Weighted clusters for the spin-1/2 Heisenberg model on the rectangular lattice, J = (1, 0.6)

Spins 1/2 sit on the infinite rectangular lattice (a square lattice of coupled chains). Its 2D cell has one site (A), and A(1,0) is A shifted by (1,0) cells. Each cell's two bonds form two symmetry classes:
class 1, J₁ = 1: A–A(1,0) (making chains)
class 2, J₂ = 0.6: A–A(0,1) (making chains)
H = Σ J Sᵢ·Sⱼ counts each bond once, with ħ = 1. Bound the ground-state energy per site, e.

Bounds are rounded outwards (lower ones down, upper ones up). Unless stated otherwise, gaps and percentages come from the printed numbers.

Let c₁, c₂ be the means of ⟨S·S⟩ over each class. Then e = c₁ + 0.6 c₂. Adding angular momenta shows 2c₁ + c₂ ≥ −5/4 on a three-arm star (A, A(1,0), A(−1,0), A(0,1)) and 2c₁ + 2c₂ ≥ −3/2 on a four-arm star (A, A(1,0), A(−1,0), A(0,1), A(0,−1)). Multiplying by 0.4 and 0.1 and summing gives e ≥ −0.6500.

Any state bounds e from above. These repeat a unit along the given cell vectors, perhaps with commuting or disjoint gates on top, so that interval arithmetic can evaluate them on the infinite lattice.
optimized unit | repeated by | e ≤
two unentangled spins | (1,1) (1,−1) | −0.4 + 10⁻⁶
two spins with 4 commuting gates exp(−iθSᶻSᶻ), one a bond, in local axes | (1,1) (1,−1) | −0.5224
one 14-site cluster | (4,−2) (1,3) | −0.5079
one 14-site cluster joined by two 4-site and one 3-site gate | (4,−2) (1,3) | −0.5383

For Anderson's cluster bound, spread one cell's total couplings, 1 for c₁ and 0.6 for c₂, over the matching terms in a cluster, to make an operator W. Averaged over its symmetry copies, ⟨W⟩ = e in the ground state, so e ≥ λ for its lowest eigenvalue λ. The weights can be tuned, and other terms added with weights that cancel over equivalent places, since neither changes that average. These are six of 45 clusters tried with tuned weights, each the best trade-off of bound and simplicity in its size range, except IV, picked as a weaker contrast:
I, A with its four neighbours: A, A(0,1), A(0,−1), A(1,0), A(−1,0)
II, A with its four neighbours and two further sites: A, A(0,1), A(0,−1), A(1,0), A(−1,0), A(2,0), A(−2,0)
III, A with its four neighbours and six further sites: A, A(0,1), A(0,−1), A(1,0), A(−1,0), A(2,0), A(−2,0), A(1,1), A(1,−1), A(−1,1), A(−1,−1)
IV, a class-1 bond with its six neighbours and four further sites: A, A(1,0), A(−1,0), A(2,0), A(0,1), A(0,−1), A(1,1), A(1,−1), A(−1,1), A(−1,−1), A(2,1), A(2,−1)
V, A with its four neighbours and eight further sites: A, A(0,1), A(0,−1), A(1,0), A(−1,0), A(0,2), A(0,−2), A(2,0), A(−2,0), A(1,1), A(1,−1), A(−1,1), A(−1,−1)
VI, a class-2 bond with its six neighbours and eight further sites: A, A(0,1), A(0,−1), A(0,2), A(1,0), A(−1,0), A(1,1), A(−1,1), A(1,−1), A(−1,−1), A(1,2), A(−1,2), A(2,0), A(−2,0), A(2,1), A(−2,1)

The table has certified lower bounds on e, with the number of free weights in brackets. The gap is from a row's best bound to the best trial state's energy, relative to that energy's magnitude, 0.5383.
cluster | sites | bonds by class | equal weights | tuned weights | added pair terms | added four-site terms | gap | seconds
I | 5 | 2+2 | −0.6154 | none free | none free | none free | 14% | <0.1
II | 7 | 4+2 | −0.7214 | −0.6113 (1) | −0.6111 (2) | none free | 14% | <0.1
III | 11 | 8+6 | −0.6053 | −0.5847 (3) | −0.5768 (9) | −0.5760 (71) | 7.0% | 1
IV | 12 | 9+8 | −0.6408 | −0.5949 (4) | −0.5871 (11) | −0.5864 (139) | 8.9% | 3
V | 13 | 8+8 | −0.5939 | −0.5794 (4) | −0.5684 (14) | not run | 5.6% | 0.8
VI | 16 | 12+11 | −0.6147 | −0.5771 (6) | −0.5699 (21) | not run | 5.9% | 20
On V, tuned weights close 26% of the gap from −0.5939 and added pair terms 20%. The 11 sites of III beat the 12 of IV by 0.0104.

Number the sites of V from 1 to 13. Each row's terms share its weight evenly.
for | terms | equal weight | mean in a ground state of that W | tuned weight
c₁ | 1–4, 1–5 | 0.25 | −0.348 | 0.54
c₁ | 2–10, 2–12, 3–11, 3–13 | 0.5 | −0.435 | 0.25
c₁ | 4–8, 5–9 | 0.25 | −0.500 | 0.21
c₂ | 1–2, 1–3 | 0.15 | −0.247 | 0.3
c₂ | 2–6, 3–7 | 0.15 | −0.305 | 0.07
c₂ | 4–10, 4–11, 5–12, 5–13 | 0.3 | −0.271 | 0.23
Equal weights let c₁ be −0.500 on 4–8 but −0.348 on the equivalent 1–4. Tuning gives these two terms the weights 0.11 and 0.27, and both means become −0.411 in a mixture of the tuned W's lowest states. For total Sᶻ = 1/2, 3/2, 5/2, 7/2, 9/2, W's lowest levels are −0.5794, −0.5794, −0.5794, −0.4699, −0.3345, and no other sector goes below the least of them. With these rounded weights, interval Cholesky factorization proves W ≥ −0.5794, so e ≥ −0.5794.

That optimum still tells apart operators that the lattice makes equivalent. Added terms equalize the sets (a), (b) and (c) in turn, each the best of up to four tried, using seven of the ten further free weights.
set | added terms | mean just before its turn | weight
(a) | S·S on 1–10, 1–11, 1–12, 1–13 | 0.198 | −0.178
(a) | S·S on 2–4, 2–5, 3–4, 3–5 | 0.201 | −0.063
(a) | S·S on 6–10, 6–12, 7–11, 7–13 | 0.233 | 0.071
(a) | S·S on 8–10, 8–11, 9–12, 9–13 | 0.230 | 0.17
(b) | S·S on 1–6, 1–7 | 0.160 | −0.072
(b) | S·S on 2–3 | 0.179 | 0.018
(b) | S·S on 10–11, 12–13 | 0.219 | 0.054
(c) | S·S on 1–8, 1–9 | 0.207 | −0.026
(c) | S·S on 4–5 | 0.207 | −0.017
(c) | S·S on 10–12, 11–13 | 0.242 | 0.043
The six earlier weights are now 0.586, 0.181, 0.233, 0.263, 0.069, 0.268. With this rounding, W ≥ −0.5693, so e ≥ −0.5693, a gain of 0.0101. With unrounded weights, the three steps bring 59%, 32% and 9% of the gain. The table's −0.5684 comes from a separate certificate, with all 14 free weights tuned to seven decimals.

The best lower bound is the table's entry for V with added pair terms, whose certificate isn't printed. So −0.5684 ≤ e ≤ −0.5383, which is 0.1383 to 0.1684 below the unentangled state's −0.4. Quantum Monte Carlo on 900 sites at temperature 1/40 gives an uncertified −0.5471 ± 0.0001, 71% of the way from the lower bound to the upper.
uncertified mean | optimum of cluster V | best trial state | difference × coefficient in e
c₁ | −0.3993 | −0.3806 | 0.0187
c₂ | −0.2817 | −0.2629 | 0.0113
The last column adds up to 0.0300, which differs from cluster V's gap of 0.0301 owing to rounding.

Retuning cluster V, without added terms, at other values of J₂ gives these bounds, beside its uncertified means:
J₂ | e ≥ | c₁ | c₂
0 | −0.4672 | −0.47 | 0.01
0.2 | −0.4902 | −0.46 | −0.16
0.4 | −0.5286 | −0.44 | −0.23
0.8 | −0.6399 | −0.38 | −0.32
1 | −0.7077 | −0.35 | −0.35
1.4 | −0.8581 | −0.31 | −0.39
Used as a trial state at another J₂, the original ground state has energy e + (c₂)(J₂ − 0.6), which can't be below that row's bound. Since e ≤ −0.5383, J₂ = 1.4 gives c₂ ≥ (−0.8581 + 0.5383)/0.8 ≥ −0.400 and J₂ = 0.2 gives c₂ ≤ (−0.4902 + 0.5383)/(−0.4) ≤ −0.120.